Moment hierarchy for the mixed-field Ising antiferromagnet on the centred pyrochlore lattice, J = (1, 0.5), g = 4, h = 1.5

Spins 1/2 with Pauli matrices X, Y, Z sit on the infinite centred pyrochlore lattice (an extra site inside every tetrahedron). Its 3D cell has six sites (A1 to A4, B1, B2), and A2(0,1,0) is A2 shifted by (0,1,0) cells. Each cell's 20 bonds form two symmetry classes:
class 1, J₁ = 1: A1–A2, A1–A2(0,1,0), A1–A3, A1–A3(1,0,0), A1–A4, A1–A4(0,0,−1), A2–A3, A2–A3(1,−1,0), A2–A4, A2–A4(0,−1,−1), A3–A4, A3–A4(−1,0,−1) (making a connected net)
class 2, J₂ = 0.5: A1–B1, A1–B2, A2–B1(0,−1,0), A2–B2, A3–B1(−1,0,0), A3–B2, A4–B1(0,0,1), A4–B2 (spokes, making a connected net)
H = Σ J ZᵢZⱼ − h Σ Xᵢ − g Σ Zᵢ counts each bond once, with g = 4 and h = 1.5. Bound the ground-state energy per site, e.

Bounds and proved ranges are rounded outwards (lower ends down, upper ends up), and a tiny safety margin can shift even round values. Gaps and percentages come from the printed numbers.

Let z₁, z₂ be the means of ⟨ZZ⟩ over each class, x(A), x(B) those of ⟨X⟩ over each letter's sites and m(A), m(B) those of ⟨Z⟩ over each letter's sites. Then e = 2z₁ + (2/3)z₂ − x(A) − 0.5 x(B) − (8/3)m(A) − (4/3)m(B). Squares give a first bound. Products are symmetrized, so that anticommuting strings cancel, and a string outside H is bounded by ±1.
Call A1 site 0 and A2, A3, A4, A2(0,1,0), A3(1,0,0), A4(0,0,−1), B1, B2 sites 1 to 8, with T₁ = Z₀Z₁+Z₀Z₂+Z₀Z₃+Z₀Z₄+Z₀Z₅+Z₀Z₆, T₂ = Z₀Z₇+Z₀Z₈, T₃ = X₀ and T₄ = Z₀. For V = −1.18 − 0.12 T₁ + T₃ + 0.62 T₄,
  0 ≤ V² = 1.3924 + 0.2832 T₁ − 2.36 T₃ − 1.4632 T₄ + 0.0144 T₁² − 0.24 T₁T₃ − 0.1488 T₁T₄ + T₃² + 1.24 T₃T₄ + 0.3844 T₄².
On average T₁ = 6z₁, T₃ = x(A), T₄ = m(A), T₁² ≤ 24 + 12z₁, T₁T₃ = 0, T₁T₄ = 6m(A), T₃² = 1, T₃T₄ = 0 and T₄² = 1, so 1.872 z₁ − 2.36 x(A) − 2.356 m(A) ≥ −3.1224.
Call B1 site 0 and A1, A2(0,1,0), A3(1,0,0), A4(0,0,−1) sites 1 to 4, with T₁ = Z₀Z₁+Z₀Z₂+Z₀Z₃+Z₀Z₄, T₂ = X₀ and T₃ = Z₀. For V = −0.81 − 0.2 T₁ + 0.33 T₂ + T₃,
  0 ≤ V² = 0.6561 + 0.324 T₁ − 0.5346 T₂ − 1.62 T₃ + 0.04 T₁² − 0.132 T₁T₂ − 0.4 T₁T₃ + 0.1089 T₂² + 0.66 T₂T₃ + T₃².
On average T₁ = 4z₂, T₂ = x(B), T₃ = m(B), T₁² = 4 + 12z₁, T₁T₂ = 0, T₁T₃ = 4m(A), T₂² = 1, T₂T₃ = 0 and T₃² = 1, so 0.48 z₁ + 1.296 z₂ − 0.5346 x(B) − 1.6 m(A) − 1.62 m(B) ≥ −1.925.
At the same site, for V = −0.81 + T₁ + 0.33 T₂ − 0.57 T₃,
  0 ≤ V² = 0.6561 − 1.62 T₁ − 0.5346 T₂ + 0.9234 T₃ + T₁² + 0.66 T₁T₂ − 1.14 T₁T₃ + 0.1089 T₂² − 0.3762 T₂T₃ + 0.3249 T₃².
On average T₁ = 4z₂, T₂ = x(B), T₃ = m(B), T₁² = 4 + 12z₁, T₁T₂ = 0, T₁T₃ = 4m(A), T₂² = 1, T₂T₃ = 0 and T₃² = 1, so 12z₁ − 6.48 z₂ − 0.5346 x(B) − 4.56 m(A) + 0.9234 m(B) ≥ −5.0899.
Multiplying by 25/59, 0.8534 and 0.06643 and adding gives e ≥ −3.30397 + R, with the remainder R = −0.00002 z₁ − 0.00888 z₂ − 0.00826 x(B) − 0.0000008 m(A) − 0.01217 m(B) (rounded away from zero). Since z₁ ≤ 1, z₂ ≤ 1, x(B) ≤ 1, m(A) ≤ 1 and m(B) ≤ 1, R ≥ −0.02934. So e ≥ −3.3334.

Any state bounds e from above. These repeat a unit along the given cell vectors, perhaps with commuting or disjoint gates on top, so that interval arithmetic can evaluate them on the infinite lattice.
optimized unit | repeated by | e ≤
six unentangled spins | (1,0,0) (0,1,0) (0,0,1) | −2.8587
six spins with 20 commuting gates exp(−iθSᶻSᶻ), one a bond, in local axes | (1,0,0) (0,1,0) (0,0,1) | −2.9699
one 16-site and two 1-site clusters | (1,0,0) (1,−1,1) (0,1,2) | −2.9300
one 16-site and two 1-site clusters joined by three 4-site gates | (1,0,0) (1,−1,1) (0,1,2) | −2.9846

The matrix ⟨P†Q⟩ over any list of operators is positive semidefinite in every state. A ground state averaged over symmetries keeps its energy, so entries can be equated under translations and 48 point operations, and many vanish or coincide by spin symmetries and time reversal. Optimizing over the remaining entries, or moments, is a semidefinite program, whose dual certificate is verified in interval arithmetic. Lists are centred on A1 and B1, with 1 included, and reach is the sum of an operator's sites' distances from the centre, in bonds. For example, with A1, A2, B1, A3 as sites 0 to 3, the matrix's real part includes
P \ Q | Z₀ | Z₁ | Z₂ | Z₃ | iY₀
Z₀ | 1 | z₁ | z₂ | z₁ | x(A)
Z₁ | z₁ | 1 | ⟨Z₁Z₂⟩ | z₁ | 0
Z₂ | z₂ | ⟨Z₁Z₂⟩ | 1 | ⟨Z₁Z₂⟩ | 0
Z₃ | z₁ | z₁ | ⟨Z₁Z₂⟩ | 1 | 0
iY₀ | x(A) | 0 | 0 | 0 | 1

rung | operators added (how many at each centre) | moments | e ≥ | relative gap to −2.9846 | seconds
1 | X, Y, Z to reach 1 (27+15); H's own bond strings to reach 1 (8+4) | 44 | −3.0164 | 1.1% | <0.1
2 | X, Y, Z to reach 2 (99+63); H's own bond strings to reach 2 (20+10) | 207 | −3.0080 | 0.78% | 0.2
3 | other Pauli strings on bonds to reach 2 (160+80) | 989 | −2.9971 | 0.42% | 2
4 | H's own bond strings to reach 5 (152+98) | 1877 | −2.9969 | 0.41% | 8

Starting from rung 3's −2.9971, each group of operators is either dropped or extended by one shell:
operators | e ≥ if dropped | next reach (how many) | moments | e ≥ if extended
X, Y, Z | −3.0112 | not run | – | –
H's own bond strings | −2.9975 | 3 (44+26) | 1165 | −2.9971
other Pauli strings on bonds | −3.0080 | not run | – | –
Dropping X, Y, Z costs most, 0.0141 or 113% of that rung's gap.

Rung 4 raises the −3.3334 worked out above to −2.9969, with a separate certificate that isn't printed. So −2.9969 ≤ e ≤ −2.9846, which is 0.1259 to 0.1382 below the unentangled state's −2.8587. Minimizing and maximizing a mean under rung 3 and e ≤ −2.9846 bounds it too.
symmetry-averaged mean | rung 4, uncertified | best trial state | proved range
z₁ | −0.013 | 0.008 | −0.078 to 0.060
z₂ | 0.314 | 0.320 | 0.249 to 0.379
x(A) | 0.818 | 0.840 | not run
x(B) | 0.421 | 0.420 | not run
m(A) | 0.354 | 0.358 | not run
m(B) | 0.906 | 0.907 | 0.833 to 0.958
ZZ on A1–B1(−1,0,0) (2 steps) | 0.322 | not run | 0.260 to 0.384
ZZ on A1–A2(1,0,0) (2 steps) | 0.156 | not run | 0.075 to 0.241
ZZ on A1–A1(1,−1,0) (3 steps) | 0.132 | not run | −0.063 to 0.338
ZZ on A1–B1(1,−1,0) (3 steps) | 0.321 | not run | not run
ZZ on A1–B1(1,−1,1) (4 steps) | 0.321 | not run | not run

At other values of h, rung 3 and a state with commuting gates, its repeating unit and angles chosen afresh for each row, give these bounds, beside some of the rung's uncertified means:
h | e ≥ | e ≤ | relative gap | x(A) | x(B) | ZZ on A1–B1(−1,0,0)
0 | −2.3751 | −2.3333 | 1.8% | 0.00 | 0.00 | 0.37
0.5 | −2.4464 | −2.4105 | 1.5% | 0.40 | 0.15 | 0.37
1 | −2.6788 | −2.6261 | 2.0% | 0.71 | 0.30 | 0.35
2 | −3.3573 | −3.3413 | 0.48% | 0.86 | 0.52 | 0.30
2.5 | −3.7441 | −3.7338 | 0.28% | 0.89 | 0.61 | 0.27
3.5 | −4.5702 | −4.5650 | 0.11% | 0.92 | 0.72 | 0.22